Consistent marginals for a spin-(½, ½, ½, 3/2) Heisenberg strip with four sites, one pentagon and one pendant spin per cell

Each cell n ∈ ℤ has spins aₙ, bₙ, cₙ and dₙ of lengths ½, ½, ½ and 3/2 (ħ = 1), and

H = Σₙ [1.5 (aₙ·bₙ + bₙ·cₙ) − aₙ·aₙ₊₁ − bₙ·dₙ − dₙ·bₙ₊₁].

Bound the ground-state energy per cell, e, by requiring a cluster's density matrix to look translation invariant.

Gaps and percentages come from the printed, rounded numbers.

On the consecutive sites c₁, d₁, a₂, b₂, c₂, d₂, a₃, b₃ (written c₁…b₃), sharing each term equally among its copies gives

K = (3/4) (a₂·b₂ + a₃·b₃) − a₂·a₃ + (3/2) b₂·c₂ − b₂·d₂ − (1/2) (d₁·b₂ + d₂·b₃),

whose translates add up to H. The lowest sectors of K begin at −2.717 for total spin 1 (49 multiplets), −2.97255 for 2 (55) and −2.97255 for 3 (42). So e ≥ −2.9726 (bounds are verified and rounded outwards). Averaged over translations, the true state has the same reduced density matrix (marginal) on c₁…b₂ and c₂…b₃, and minimizing ⟨K⟩ under that condition raises the bound to −2.8755. To see what matters, each row below requires one more operator to have the same mean on all its copies in the cluster. Each was picked for its gain and simplicity, from up to 13 tried at that step.

operator | copies' means in the previous optimal density matrix | e ≥ | part of the full gain so far
aₙ·bₙ | −0.34, −0.55 | −2.9096 | 65%
dₙ·bₙ₊₁ | 0.64, 0.74 | −2.8774 | 98%

The multipliers of these conditions add terms that cancel between translates. Rounded, they give the certificate

K′ = 1.4 a₂·b₂ + 0.1 a₃·b₃ − a₂·a₃ + 1.5 b₂·c₂ − b₂·d₂ − d₁·b₂.

The cluster also holds c₁, which this operator leaves free but the sectors count. The lowest sectors of K′ begin at −2.826 for total spin 1, −2.8786 for 2 and −2.8786 for 3. So e ≥ −2.8786. The last row's −2.8774 uses the multipliers before rounding, and the full −2.8755 uses all the conditions, in separate certificates.

Matrix-product states of bond dimension χ give e ≤ −2.774 (χ = 2), −2.825 (χ = 4), −2.833 (χ = 8) and −2.834 (χ = 16 to 32). The best product state found has −2.500, so the correlation energy is about 0.334. The table's three lower bounds impose no condition, equal means for the terms of H, and equal marginals. The gap from the third to −2.834 is given relative to the correlation energy.

best cluster tried of each length | states | no condition | terms of H | marginals | gap | time
d₁…a₃ | 256 | −2.893 | −2.893 | −2.891 | 17% | 0.3 s
d₁…b₃ | 512 | −2.9726 | −2.8774 | −2.8774 | 13% | 0.3 s
c₁…b₃ | 1024 | −2.9726 | −2.8774 | −2.8755 | 12% | 0.5 s
d₁…d₃ | 4096 | −2.857 | −2.857 | −2.856 | 6.6% | 3 s
b₁…c₃ | 4096 | −2.940 | −2.876 | −2.869 | 10% | 4 s

Hence −2.856 ≤ e ≤ −2.834. The lower bound comes from the marginals on d₁…d₃, by a separate certificate that is not printed. On b₁…c₃, operators outside H close 17% of the gap left at −2.876.

uncertified mean | optimum on 8 spins | on 10 | trial state
aₙ·bₙ | −0.402 | −0.401 | −0.394
aₙ·aₙ₊₁ | 0.235 | 0.232 | 0.221
bₙ·cₙ | −0.436 | −0.437 | −0.437
bₙ·dₙ | 0.691 | 0.690 | 0.683
dₙ·bₙ₊₁ | 0.692 | 0.689 | 0.683

The optimum has entropy 2.39 bits on c₁…b₃ but 2.87 on c₁…b₂, a drop that no translation-invariant state can have. On b₁…c₃ the drop is 0.28 bits.

With coefficient g on O = aₙ·aₙ₊₁ + bₙ·dₙ + dₙ·bₙ₊₁, equal marginals within b₁…c₃ and freshly optimized trial states with χ ≤ 16 give:

g | e ≥ | e ≤ | product state | gap | ⟨O⟩ at the optimum | in the trial state
−0.25 | −1.7590 | −1.7492 | −1.1875 | 1.7% | 1.234 | 1.192
−0.5 | −2.097 | −2.077 | −1.625 | 4.4% | 1.444 | 1.409
−1 | −2.869 | −2.834 | −2.500 | 10% | 1.612 | 1.587
−1.5 | −3.692 | −3.647 | −3.375 | 17% | 1.673 | 1.654
−2 | −4.536 | −4.483 | −4.250 | 23% | 1.701 | 1.686